The best shape of cluster for the spinless t–V model on the square lattice at n = 1/3

Spinless fermions move on an infinite two-dimensional lattice. The bond vectors, in the lattice basis, are (1,0), (0,1). Each site has four bonds.

  H = Σ_bonds [−t T_ij + V n_i n_j],

with T_ij = c†_i c_j + h.c. and n_i = c†_i c_i. Here t = 1 and V = 1.5. There are n = 1/3 fermions per site, and e is the ground-state energy per site.

Which of these clusters of seven sites gives the highest lower bound on e? Sites are named by position, so 10 is the site at (1,0).
  (a) 01 02 03 10 11 13 21
  (b) 01 02 03 10 11 21 22
  (c) 02 10 11 12 13 22 32
  (d) 02 03 10 11 12 22 23
  (e) 00 01 02 10 12 20 21
  (f) 00 01 02 03 10 11 13
  (g) 00 01 02 10 11 12 20
  (h) 01 02 10 11 12 20 21
  (i) 00 01 02 10 11 12 21

Bounds are rounded outwards (lower ones down, upper ones up). Gaps come from the printed numbers.

Averaging a ground state over the lattice's symmetries keeps its energy and gives equivalent terms equal means. So if a cluster operator h has the same total coefficient, for each type of term, as one cell of H − μ Σ n_i, then e − (1/3)μ = ⟨h⟩, which is at least the lowest level λ of h over all sectors of particle number. Each bound has its own best μ, and a cluster's means refer to a mixture of the lowest states of h with the right density. A cell has two bonds, so with the sites numbered as listed, equal weights are:
cluster | bonds | shape | weight of a bond | of a site
(a) | 12 15 23 36 45 57 | tree | 1/3 | 1/7
(b) | 12 15 23 45 56 67 | tree | 1/3 | 1/7
(c) | 14 23 34 45 46 67 | tree | 1/3 | 1/7
(d) | 12 15 34 45 56 67 | tree | 1/3 | 1/7
(e) | 12 14 23 35 46 67 | path | 1/3 | 1/7
(f) | 12 15 23 26 34 47 56 | 4-ring, three dangling sites | 2/7 | 1/7
(g) | 12 14 23 25 36 45 47 56 | two 4-rings, one dangling site | 1/4 | 1/7
(h) | 12 14 25 34 36 45 47 67 | two 4-rings | 1/4 | 1/7
(i) | 12 14 23 25 36 45 56 57 | two 4-rings, one dangling site | 1/4 | 1/7

Upper bounds come from trial states. Uncorrelated sites, filled at random, have energy 1/3. A Hartree–Fock state with about equal densities on all sites gives e ≤ −0.5222. Separate strips holding 9/10 of the bonds, in matrix-product states of bond dimension 120, give e ≤ −0.5117. A gap is the distance from a lower bound to −0.5222, relative to the energy 1/3 + 0.5222 ≈ 0.8555 gained over the uncorrelated sites.

Each bound is at its best μ. N lists the particle numbers in one optimal mixture, with uncertified probabilities.
cluster | equal weights | optimized weights | gap | N | seconds
(a) | −1.0754 | −0.9726 | 53% | 2 (0.784), 3 (0.097), 4 (0.118), others (0.001) | 0.1
(b) | −1.0744 | −0.9542 | 50% | 2 (0.67), 3 (0.33) | 0.1
(c) | −0.9959 | −0.8181 | 35% | 1 (0.14), 2 (0.63), 4 (0.23) | 0.1
(d) | −1.0248 | −0.9418 | 49% | 1 (0.33), 3 (0.67) | <0.1
(e) | −1.1022 | −1.0625 | 63% | 2 (0.67), 3 (0.33) | 0.1
(f) | −0.9830 | −0.8557 | 39% | 1 (0.01), 2 (0.66), 3 (0.32), 4 (0.01) | 0.1
(g) | −0.8644 | −0.7805 | 30% | 2 (0.67), 3 (0.33) | 0.2
(h) | −0.8551 | −0.7797 | 30% | 2 (0.81), 3 (0.05), 4 (0.14) | 0.1
(i) | −0.8268 | −0.7393 | 25% | 1 (0.02), 2 (0.63), 3 (0.35) | 0.1

Cluster (i) is best either way. Reweighting helps (c) most, by 0.1778.

The weights of (e), at μ = −1.02, round to
  h = −1.01(T_12 + T_14)/2 − 0.7(T_23 + T_46)/2 − 0.29(T_35 + T_67)/2 + 1.46(n_1 n_2 + n_1 n_4)/2 + 1.04(n_2 n_3 + n_4 n_6)/2 + 0.5(n_3 n_5 + n_6 n_7)/2 + 0.3 n_1 + 0.48(n_2 + n_4)/2 + 0.24(n_3 + n_6)/2.
With 0, 1, 2, … fermions the lowest levels are about 0.00, −0.55, −0.723, −0.721, −0.49, 0.23, 1.63, 4.02. The proved minimum gives e ≥ −0.7232 − 1.02 × 1/3 = −1.0632. A separate certificate, not shown, has less rounded coefficients, and its own minimum over all particle numbers gives −1.0625.

The weights of (h), at μ = 0.8, round to
  h = −0.39(T_12 + T_25 + T_36 + T_67)/4 − 1.61(T_14 + T_34 + T_45 + T_47)/4 + 0.88(n_1 n_2 + n_2 n_5 + n_3 n_6 + n_6 n_7)/4 + 2.12(n_1 n_4 + n_3 n_4 + n_4 n_5 + n_4 n_7)/4 − 0.65(n_1 + n_3 + n_5 + n_7)/4 − 0.23(n_2 + n_6)/2 + 0.08 n_4.
The levels are about 0.00, −0.87, −1.046, −1.044, −1.049, −0.73, −0.33, 2.20. The proved minimum gives e ≥ −1.0491 + 0.8 × 1/3 ≥ −0.7825. A separate certificate with less rounded coefficients gives −0.7797.

For (i), at μ = 0.12, h is the sum over rows of the coefficient times the average of the operators.
operators | equal share | mean at equal shares (uncertified) | optimized coefficient, rounded
T_ij, total −2:
  T_12, T_23 | 1/4 | 0.35 | −0.41
  T_14, T_36 | 1/4 | 0.77 | −0.3
  T_25 | 1/8 | 0.33 | −0.45
  T_45, T_56 | 1/4 | 0.33 | −0.63
  T_57 | 1/8 | 0.40 | −0.21
n_i n_j, total 3:
  n_1 n_2, n_2 n_3 | 1/4 | 0.04 | 0.56
  n_1 n_4, n_3 n_6 | 1/4 | 0.01 | 0.07
  n_2 n_5 | 1/8 | 0.01 | 0.64
  n_4 n_5, n_5 n_6 | 1/4 | 0.05 | 1.17
  n_5 n_7 | 1/8 | 0.02 | 0.56
n_i, total −0.12:
  n_1, n_3 | 2/7 | 0.44 | 0.16
  n_2 | 1/7 | 0.19 | −0.06
  n_4, n_6 | 2/7 | 0.37 | −0.08
  n_5 | 1/7 | 0.26 | −0.06
  n_7 | 1/7 | 0.26 | −0.08
The levels are about 0.00, −0.778, −0.779, −0.781, −0.71, −0.37, 0.30, 2.88. The proved minimum gives e ≥ −0.7810 + 0.12 × 1/3 = −0.7410. A separate certificate with less rounded coefficients gives −0.7393. Equal weights let ⟨T_14⟩ exceed ⟨T_45⟩ by 0.44, and the optimum brings both to about 0.43.

The gap 0.2171 of (i) splits among the terms of H by the difference of their uncertified means:
term | coefficient per site | mean in the bound | in the best trial state | part of the gap
T_ij | −2 | 0.4301 | 0.3750 | 0.110
n_i n_j | 3 | 0.0404 | 0.0760 | 0.107

Two shapes can share H, each adding its own λ. Pairing (i) with (a), (b), (c), (d), (e), (f), (g) or (h) gains nothing at this precision.

Result: −0.7393 ≤ e ≤ −0.5222, a gap of 25%. The lower bound comes from the separate certificate for cluster (i).

With V tripled, the optimized bounds become (a) −0.8880, (b) −0.8543, (c) −0.7252, (d) −0.8322, (e) −0.9997, (f) −0.7321, (g) −0.6422, (h) −0.6628 and (i) −0.5831, so the lead is unchanged.